Using the spin of an open shell in a 2-RDM bound: 7 electrons in 6 orbitals of the radical cation of thioacetaldehyde

C₂H₄S⁺, the radical cation of thioacetaldehyde (SMILES CC=S, with its heavy atoms numbered from the left). Its heavy atoms lie in the xy plane. Bond lengths in Å: C2–S 1.61. We keep 7 electrons in 6 atom-centred combinations of ROHF/6-31G* orbitals of the doublet, and freeze the other 24. They are 1 = sp(C2→S), 2 = sp(S→C2), 3 = s(S), 4 = pz(C2), 5 = pz(S), 6 = p(S).

H = Σ h_pq E_pq + ½ Σ (pq|rs)(E_pq E_rs − δ_qr E_ps), where E_pq = a_p†a_q + b_p†b_q, and a and b annihilate up and down electrons. Our bounds are for this finite model, defined by these rounded integrals, with h_pq = h_qp, (pq|rs) = (qp|rs) = (rs|pq) and all others zero. Repulsion integrals under 2 were replaced by their mean field. All energies are in millihartree.
h11 = −3203, h22 = −3437, h33 = −3516, h44 = −2573, h55 = −3168, h66 = −3136, h12 = −569, h13 = −69, h16 = −2, h23 = −279, h26 = 6, h45 = −136
(11|11) = 822, (11|22) = 472, (11|33) = 307, (11|44) = 607, (11|55) = 351, (11|66) = 346, (22|22) = 610, (22|33) = 467, (22|44) = 352, (22|55) = 480, (22|66) = 468, (33|33) = 576, (33|44) = 248, (33|55) = 477, (33|66) = 475, (44|44) = 608, (44|55) = 289, (44|66) = 283, (55|55) = 494, (55|66) = 431, (66|66) = 478
(12|12) = 22, (13|13) = 10, (14|14) = 69, (15|15) = 3, (16|16) = 2, (23|23) = 51, (24|24) = 4, (25|25) = 52, (26|26) = 44, (34|34) = 2, (35|35) = 92, (36|36) = 95, (45|45) = 5, (56|56) = 27
(11|12) = 40, (11|13) = −54, (11|16) = −2, (11|23) = 54, (11|45) = 4, (22|12) = 45, (22|13) = −7, (22|23) = 58, (22|45) = 12, (33|12) = −7, (33|13) = 22, (33|23) = −29, (33|45) = −6, (44|12) = 12, (44|13) = −40, (44|23) = 40, (44|36) = 2, (44|45) = −7, (55|12) = 14, (55|23) = 31, (55|45) = 4, (66|12) = 11, (66|13) = 2, (66|23) = 26, (66|45) = 2
(12|13) = −5, (12|23) = 17, (12|45) = 7, (13|23) = −16, (14|15) = 7, (14|24) = 5, (14|25) = 19, (14|34) = −7, (14|35) = 12, (15|24) = 3, (15|25) = 3, (15|35) = 3, (16|36) = 2, (23|45) = 6, (24|25) = 10, (24|35) = 9, (25|35) = 38, (26|36) = 33, (34|35) = −7

How cheaply can we narrow the window on the energy E of the lowest doublet, and how much comes from its spin alone? The variational 2-RDM (two-electron reduced density matrix) lower bound, or bootstrap, is a semidefinite program. Its unknowns are the one- and two-body moments (expectation values), and it minimizes ⟨H⟩ under conditions that the true state meets. The moments that it finds, the minimizer, need not be those of any state. They can be taken real, and averaged over spin rotations and the changes of orbitals' signs that leave H unchanged. For an open shell, averaging over rotations makes the program smaller but the bound weaker. We start with the sum rules ⟨N⟩ = 7, ⟨E_pq N⟩ = 7⟨E_pq⟩ and ⟨S²⟩ = ¾, and with ⟨O†O⟩ ≥ 0 for every O that removes two electrons (the P condition), adds two (Q) or moves one (G). Our plan from the start is to take the state with Sz = S in place of the average over rotations. In the first step we compare that with some cheap conditions, and then we set a target for the gap. At each later step we try further conditions, going on to larger ones, up to a limit, if none gains much. We shortlist them by their results, and from that list keep the cheapest that meets the target, or else the cheapest that gains at least three quarters as much as the best.

For orbital 1, say, α1 = a1†a1, β1 = b1†b1, n1 = E11, m1 = 2 − n1, q1 = n1 − 1, S1 is its spin, and s1 projects on single occupation. A configuration lists the number of electrons in each orbital. The upper bound comes from a trial state, here the lowest doublet eigenvector, at −15365.30. Its main configurations, with their weights rounded down, are 112111 29.3%, 112021 23.6%, 202021 14.2%, 022111 12.2%, 202111 10.3%, 022021 5.8%. Numbers are computed in floating point unless they are called proved. Proved bounds are rounded outwards. Unproved energies and gains can be off by 1 in their last digit, as we round them so that they add up. Working uses the printed numbers, an expectation value given without working uses the unrounded moments, and a 0 may be a small number rounded.

Step 1. P, Q and G give −15371.29, which leaves a gap of 5.99. We show a few of the moments, rounded, in units of 10⁻⁴. We mostly pick ones that differ a lot from the trial state's, or that a test below depends on.
moment | meaning | trial state | minimizer
S1·S6 | spin correlation of sp(C2→S) and p(S) | −193 | −338
S2·S6 | spin correlation of sp(S→C2) and p(S) | 181 | 353
S4·S5 | spin correlation of pz(C2) and pz(S) | −3827 | −3922
S4·S6 | spin correlation of pz(C2) and p(S) | −522 | −752
S5·S6 | spin correlation of pz(S) and p(S) | 461 | 733
E23 | an electron from s(S) to sp(S→C2) | −8 | −11
E23² | a pair from s(S) to sp(S→C2) | −234 | −368
Against the trial state, the minimizer changes the terms of H that move no electrons by −4.5. Among the others, it saves most on moving an electron from s(S) to sp(S→C2) (−0.9), then a pair from s(S) to sp(S→C2) (−0.7), then a pair from s(S) to pz(S) (−0.7).

In this step we search separately for inequalities that involve the total spin, and reserve up to two numbered tests for them, even if other kinds of test promise more. To find the other numbered tests, we scan thousands of simple inequalities and equations at the minimizer, and pick a few that it breaks, favouring short ones with a large estimated gain. For contrast, we sometimes add one that it meets.

(1) While p(S) holds one electron, the other orbitals have spin 0 or 1, to make ½ in all. Then S6·S = ½(S² + S6² − (S − S6)²) is ¾ or −¼. So S6·S ≤ ¾ s6.
⟨S6·S⟩ = ⟨¾ s6 + S1·S6 + S2·S6 + S3·S6 + S4·S6 + S5·S6⟩ = ¾(9894) + (−338) + 353 + (−3) + (−752) + 733 = 7413.5
⟨¾ s6 − S6·S⟩ = ¾(9894) − 7413.5 = 7, so it holds. The trial state gives 75.

Erdahl's T2 condition is ⟨O†O + OO†⟩ ≥ 0 for any sum O of products of a creator followed by two annihilators. The three-body terms cancel. T2′ extends T2 by letting each of its two squares add its own single annihilators, on any of the same orbitals, to O.
(2) This tests the spins and occupations of pz(C2), pz(S) and p(S) with the T2′ operators u = a5E56, v = E46a4 and w = m5a6, writing (u,v) for ⟨u†v + vu†⟩.
(u,u) = ⟨½ − ½ q5 + ½ s5 − 2 S5·S6⟩ = 4282
(v,v) = ⟨½ + ½ q4 + ½ s4 − 2 S4·S6⟩ = 7253
(w,w) = ⟨2 − 2 q5 − s5⟩ = 7015
(u,v) = ⟨−¼ − ¼ q4 + ¼ q5 + ¼ q4q5 + S4·S5⟩ = −5661
(u,w) = ⟨1 − q5 − ½ s5⟩ = 3508
(v,w) = ⟨−½ − ½ q4 + ½ q5 + ½ q4q5⟩ = −3478
For O = 7u + 5v − w, (O,O) = 49(4282) + 25(7253) + 7015 + 70(−5661) − 14(3508) − 10(−3478) = −12444, which is impossible. The trial state gives 1953.

(3) W = 5 S4·S5 − 3 S5·S6 vanishes unless pz(S) has an unpaired electron. If only orbital 4 has one too, W ≥ −15/4, and if only 6 has, W ≥ −¾. If both have, W is ½ in the quartet and −4 or 3 in the doublets. So W ≥ −4 s5.
⟨4 s5 + 5 S4·S5 − 3 S5·S6⟩ = 4(5325) + 5(−3922) − 3(733) = −509, which is impossible. The trial state gives 285. Mixing in 509/794 ≈ 64% of the trial state would repair it, so alone it can close at most that much of the gap.

T1 is like T2, but for products of three annihilators. Braces limit O to some orbitals. Three sets in braces give the orbitals for each of O's three factors. Doublet or quartet limits O to that spin. We can ask that a few orbitals have a positive reduced density matrix, with only the electron numbers and spins that the other orbitals can complete. Its higher moments are new unknowns, shared with any other condition on those orbitals.
A condition's cost is its number of Lagrange multipliers: one for an equation or inequality, and r(r + 1)/2 for each spin block with r rows, which makes 2034 for P, Q and G. Its least eigenvalue is that of its matrix at the current minimizer, in the moments' units, with a row for each distinct product of operators. Its gain is the rise in the bound when we add it and solve again. A density matrix has a row for each allowed state. Higher moments are chosen to make the least eigenvalue as large as possible, even where kept conditions share them.
Instead of averaging over rotations, we can take the member |ψ⟩ of the multiplet with Sz = S. Its up and down moments are then separate unknowns, the sum rules say that N↑ − 4, N↓ − 3 and S₊ = Σ a_p†b_p annihilate it, and each block has one change in Sz instead of one spin.
To search for good orbitals for a type of condition, we estimate the gains of many choices, solve with up to three of the most promising, and list the best. Other candidates may just take the orbitals of a numbered test. In all we solve with 14 conditions, and list 8.
condition | cost | least eigenvalue | gain
(3) alone | 1 | – | 0.29
(2) with any coefficients | 6 | −168 | 0.60
density matrix of {4,5,6} | 104 | −10 | 0.86
T1 on {3,4,5,6} | 220 | −105 | 0.87
T2′ on {4,5,6} | 606 | −130 | 0.72
quartet T2 on {1,2,3,4,5} | 1275 | −31 | 2.16
doublet T1 on {2,4,5}{1,2,3,4}{1,2,4,6} | 1326 | −104 | 2.89
P, Q and G for Sz = S | 5772 | – | 3.75
Taking Sz = S gains most in this table, but we put a low cap on the others' cost. Adding all of T1 instead would gain 4.32 at a cost of 2695. As planned, we take Sz = S from now on, and the gap falls to 2.24. We set a target of 0.5.

Step 2.
moment | meaning | trial state | minimizer
α5 − β5 | spin density of pz(S) | 698 | 730
α6 − β6 | spin density of p(S) | 9898 | 9865
S1·S4 | spin correlation of sp(C2→S) and pz(C2) | 155 | 195
S2·S4 | spin correlation of sp(S→C2) and pz(C2) | −165 | −203
E23² | a pair from s(S) to sp(S→C2) | −234 | −322

(4) In a doublet, the spins of pz(C2) and p(S) are correlated equally along every axis, since 3 S4z S6z − S4·S6 has spin 2, which can't couple ½ to ½.
⟨3 S4z S6z − S4·S6⟩ = ⟨½ α4α6 − ½ β4α6 − ½ α4β6 + a4†b6†b4a6 + ½ β4β6⟩ = ½(2676) − ½(3344) − ½(74) + 360 + ½(4) = −9, which is impossible.

Spin-resolved P, Q and G count only the part of O|ψ⟩ whose spin equals its Sz = M ≥ 0. With O′ = [S₊, O] and O″ = [S₊, O′], its squared norm is ⟨O†O⟩ − ⟨O′†O′⟩/(2M + 2) + ⟨O″†O″⟩/(2(2M + 2)(2M + 3)). The quadrupole sum rules say that all two-body operators of spin 2 have zero expectation in a doublet.
We solve with 14 conditions, and list 9.
condition | cost | least eigenvalue | gain
T1 on {1,2,3} | 92 | −7.2 | 0.09
quadrupole sum rules | 120 | – | 0.14
T2′ on {1,2} | 216 | 3.4 | 0.00
density matrix of {1,2,3} | 218 | – | 0.31
T2′ on {4,5}†{2}{1,2} | 278 | −3.4 | 0.01
spin-resolved P | 786 | −6.5 | 0.02
spin-resolved Q | 786 | −7.3 | 0.08
T2 on {1,2,6}†{1,2}{1,3} | 1020 | −11 | 0.09
spin-resolved G | 3294 | −15 | 0.43
We keep spin-resolved G, and the gap falls to 1.81.

Step 3.
moment | meaning | trial state | minimizer
α5 − β5 | spin density of pz(S) | 698 | 715
α6 − β6 | spin density of p(S) | 9898 | 9873
S1·S4 | spin correlation of sp(C2→S) and pz(C2) | 155 | 188
S2·S4 | spin correlation of sp(S→C2) and pz(C2) | −165 | −196
E23² | a pair from s(S) to sp(S→C2) | −234 | −324

We solve with 19 conditions, and list 12.
condition | cost | least eigenvalue | gain
quadrupole sum rules | 120 | – | 0.06
density matrix of {1,2,3} | 218 | – | 0.23
T2 on {2,4,5}†{1,2}{1,2} | 252 | −4.0 | 0.00
T1 on {1,2,4,5} | 620 | −14 | 0.22
T2′ on {1,2,3}†{4,5}{4,5} | 662 | −12 | 0.05
spin-resolved Q | 786 | −2.0 | 0.04
spin-resolved P | 786 | −1.3 | 0.01
density matrices of {1,2,3}, {1,2,4}, {1,2,5} and {2,4,5} | 872 | – | 0.67
T1 on {3,4}{2,3,4}{1,3,4,5} | 926 | −7.8 | 0.19
T2′ on {1,2,4} | 1896 | −1.8 | 0.01
T2 on {1,2}†{1,2,4,5}{1,2,4,5} | 2136 | −11 | 0.10
T1 on {1,2,3,4,5} | 2660 | −22 | 0.98
We keep T1 on {1,2,3,4,5}, and the gap falls to 0.83.

Step 4.
moment | meaning | trial state | minimizer
s6 | p(S) singly occupied | 9999 | 9992
α5 − β5 | spin density of pz(S) | 698 | 714
α6 − β6 | spin density of p(S) | 9898 | 9887
S4·S6 | spin correlation of pz(C2) and p(S) | −522 | −534
E23² | a pair from s(S) to sp(S→C2) | −234 | −273
Against the trial state, the minimizer changes the terms of H that move no electrons by −1.02. Among the others, it saves most on moving a pair from s(S) to sp(S→C2) (−0.20), then two electrons from s(S) to sp(C2→S) and sp(S→C2) (−0.14), then an electron from s(S) to sp(S→C2) (−0.13).

We solve with 16 conditions, and list 12. From a long list like this one we also drop some at random, but never the best of all.
condition | cost | least eigenvalue | gain
quadrupole sum rules | 120 | – | 0.05
T2′ on {1,2} | 216 | 5.3 | 0.00
density matrix of {1,2,3} | 218 | – | 0.10
spin-resolved Q | 786 | −1.0 | 0.02
spin-resolved P | 786 | −1.2 | 0.00
density matrices of {1,2,3}, {1,2,4}, {1,2,5} and {2,4,5} | 872 | – | 0.16
T1 on {1,2,3,4,6} | 2660 | −2.5 | 0.01
T1 on {4,6}{1,2,3,4,5}{1,2,3,5,6} | 4694 | −3.8 | 0.05
T2 on {1,2,3,6}†{4,5}{1,2,3} | 5856 | −3.6 | 0.13
all of T1 | 8610 | −4.6 | 0.10
T2′ on {1,2,3}†{1,2,3,4,5}{1,2,3,4,5} | 14270 | −3.3 | 0.15
T2′ on {1,2,3,4,5} | 36960 | −7.5 | 0.65
We keep T2′ on {1,2,3,4,5}, and the gap falls to 0.18.

That meets the target. All three spin-resolved conditions and the quadrupole sum rules, in place of our additions, would leave 1.70. Leaving out each addition in turn would lose 0.03, 0.01 and 0.65. So spin-resolved G, the costliest that the target can spare, could now be dropped, which would save 3294 and leave a gap of 0.21. For comparison, P, Q and G for Sz = S would leave 0.79 with all of T1 at a cost of 8610, or 0.05 with all of T2′ at a cost of 109632.

For the conditions that we kept, the Lagrange multipliers write H as a constant plus terms with nonnegative expectation values (a sum-of-squares certificate, too long to print). Rounding them and the trial state, checking in exact arithmetic and rounding the result outwards proves −15365.49 ≤ E ≤ −15365.30.
Evaluating the certificate in the trial state shows where the remaining gap is, rounded so as to add up: 0.01 in Q, 0.02 in G, 0.05 in spin-resolved G and 0.10 in T2′ on {1,2,3,4,5}. The other conditions have under 0.01 each.